Onsager's bound for 23 line charges in a round harmonic trap

23 classical line charges (or point vortices) move in a plane: 6 of kind A (charge q = 2, stiffness s = 1), 2 of kind B (charge q = 2, stiffness s = 4) and 15 of kind C (charge q = 1, stiffness s = 6). A pair at distance r has the energy −qq′ ln r, and the trap gives each particle qsρ²/2, where ρ is its distance from the centre. Enclose the lowest energy E₀.

Bounds are rounded outwards (lower ones down, upper ones up). Percentage gaps come from the printed bounds.

Onsager's idea is to smear each charge over a disc of radius a. By Newton's theorem that can only lower the repulsions, and it adds the self-energy q²(1/8 − ½ ln a). The result is a charged fluid, whose energy is convex in its density, so it can't lie below the fluid's equilibrium.

The fluid. A layer that encloses the charge y balances at ρ² = y/s, and adds (y/2)(1 − ln(y/s)) per unit charge, whose integral is y²(3/8 − ¼ ln(y/s)). Stiffer kinds lie inside, with empty gaps between them.
kind | y | ρ | energy
C | 0 to 15 | 0 to 1.581 | 32.834
B | 15 to 19 | 1.936 to 2.179 | −15.274
A | 19 to 31 | 4.359 to 5.568 | −334.280
The total is −316.720.

Smearing also raises a particle's trap energy by (1/4)qsa². The two costs are least at a² = q/s, when the disc has the fluid's density, and then total q²(3/8 − ½ ln a). The table uses the unrounded a.
kind | a | cost each | cost in all
A | 1.4142 | 0.80685 | 4.841
B | 0.7071 | 2.19315 | 4.386
C | 0.4082 | 0.82294 | 12.344
Subtracting 21.571 gives E₀ ≥ −338.30.

The best of 300 numerical descents gives −338.30 ≤ E₀ ≤ −331.49. Its particles lie at these ρ:
kind | fluid | crystal | 2a | median distance to the nearest particle of any kind
A | 4.36–5.57 | 6 at 4.86–4.92 | 2.83 | 3.53
B | 1.94–2.18 | 2 at 1.89 | 1.41 | 1.12
C | 0.00–1.58 | 1 at 0.01, 5 at 0.67–0.77, 9 at 1.24–1.43 | 0.82 | 0.71

Overlapping discs account for 0.2% of the gap (uncertified, from unrounded values): 24 CC pairs within 0.82, the closest at 0.68. The rest is the smeared crystal's energy above the fluid's. Relative to Σq² = 47, the gap is 14%. Other shapes, each at its best size, do no better:
smearing | lower bound | gap
hollow rings | −340.57 | 19%
Gaussian clouds | −339.20 | 16%
discs of one radius, 0.631 | −345.2 | 29%